Cutting an open chain of 14 sites into fragments: lower bounds in the Hubbard model

The 14 sites have one orbital each, and the 13 bonds are 1–2–…–14. The Hamiltonian is H = −t Σ hᵢⱼ + U Σ nᵢ↑nᵢ↓, where hᵢⱼ = Σσ (c†ᵢσ cⱼσ + h.c.) hops along a bond. Here t = 1 and U = 8, so energies are in units of t.

We bound E₀, the lowest energy of this finite lattice model with eight electrons, using interacting pieces of at most four sites.

Bounds are rounded outwards (lower ones down, upper ones up). Gaps and percentages come from the printed numbers.

From above, the best determinant found, with Sᶻ = 4, gives −8.357 and a matrix-product state of bond dimension 200 gives E₀ ≤ −9.769, with a hopping energy of −10.9. For a lower bound, put xᵢ = nᵢ − 1 and qᵢ = xᵢ²/2. Since Σxᵢ = −6, the on-site terms equal 8Σqᵢ − 24, and any multiple μ(Σxᵢ + 6) can be subtracted. If H is cut into pieces, E₀ is at least the sum of their lowest eigenvalues, each taken over all electron numbers N and spins S (Anderson's bound).

Start with the stars (a site and its neighbours). A piece that lies inside a larger one is dropped. Each term is shared equally among those of the 12 pieces that contain it. Here μ = −4.8, which leaves a constant of 4.8. Like pieces share a row.

piece | how many | N, S | energy ≥
−h₁₂ − 0.5h₂₃ + 8q₁ + 4q₂ + (8/3)q₃ + 4.8x₁ + 2.4x₂ + 1.6x₃ | 2 | 1, 1/2 | −2.069
−0.5(h₂₃ + h₃₄) + 4q₂ + (8/3)(q₃ + q₄) + 2.4x₂ + 1.6(x₃ + x₄) | 2 | 1, 1/2 | −1.345
−0.5(h₃₄ + h₄₅) + (8/3)(q₃ + q₄ + q₅) + 1.6(x₃ + x₄ + x₅) | 8 | 1, 1/2 | −1.241

So E₀ ≥ 4.8 − 2×2.069 − 2×1.345 − 8×1.241 = −11.956. The pieces' ground states disagree: ⟨h₃₄⟩ is 0.71 in {3, 4, 5} but 0.77 in {2, 3, 4} (the symmetry-averaged trial state has 0.80), and ⟨q₂⟩ is 0.228 in {1, 2, 3} but 0.401 in {2, 3, 4} (the trial state has 0.223). Moving a little of a term to the piece where it contributes the higher energy raises the sum.

The next table tunes the shares, then adds a free-electron piece that spans the whole graph (its minimum is −Σ|one-electron levels|), and then lets overlapping pieces trade terms Sᵢ·Sⱼ, xᵢxⱼ and longer hops that cancel in the sum. Each entry has its own tuned μ.

pieces | how many | sites in each | equal | tuned | free piece | trades | gap/hopping energy | seconds
bonds | 13 | 2 | −12.67 | −12.65 | −12.56 | −12.56 | 26% | 0.7
stars | 12 | 3 | −11.56 | −11.18 | −11.18 | −10.89 | 10% | 0.9
connected sets of four | 11 | 4 | −10.84 | −10.45 | −10.45 | −10.39 | 5.7% | 1.2

For the connected sets of four, the three steps remove 36%, 0% and 6% of the equal shares' gap.

Here is a whole certificate on the connected sets of four, with the shares from the column “tuned” rounded. Here μ = −3.9, which leaves a constant of −0.6. Two pieces are left with no terms. Copies are images under the twofold symmetry of H. A piece's slack is its mean in the symmetry-averaged trial state less its bound.

piece | copies | N, S | energy ≥ | slack
−(h₁₂ + h₂₃) − 0.6h₃₄ + 8(q₁ + q₂) + 6.65q₃ + 2.15q₄ + 3.9(x₁ + x₂) + 3.3x₃ + 0.9x₄ | 2 | 2, 0 | −1.912 | 0.052
−0.4(h₃₄ + h₅₆) − 0.7h₄₅ + 1.35q₃ + 4.65q₄ + 4.3q₅ + 1.4q₆ + 0.6x₃ + 2.45x₄ + 2.1x₅ + 0.65x₆ | 2 | 3, 1/2 | −1.194 | 0.119
−0.3(h₄₅ + h₆₇) − 0.4h₅₆ + 1.2q₄ + 3.05q₅ + 3q₆ + q₇ + 0.55x₄ + 1.5(x₅ + x₆) + 0.45x₇ | 2 | 3, 1/2 | −0.751 | 0.068
−0.2(h₅₆ + h₇₈) − 0.3h₆₇ + 0.65q₅ + 2.15(q₆ + q₇) + 0.75q₈ + 0.3x₅ + 1.1(x₆ + x₇) + 0.35x₈ | 2 | 2, 0 | −0.565 | 0.053
−0.4(h₆₇ + h₈₉) − 0.6h₇₈ + 1.45(q₆ + q₉) + 4.1(q₇ + q₈) + 0.65(x₆ + x₉) + 2(x₇ + x₈) | 1 | 3, 1/2 | −1.035 | 0.125

So E₀ ≥ −0.6 − 2×1.912 − 2×1.194 − 2×0.751 − 2×0.565 − 1.035 = −10.479. The slacks of all copies add up to 0.709, which is this certificate's gap up to rounding, and 34% of that lies in the piece on {3, 4, 5, 6} and its image. The best entry in the table of all the cuts gives −10.39 ≤ E₀ ≤ −9.769.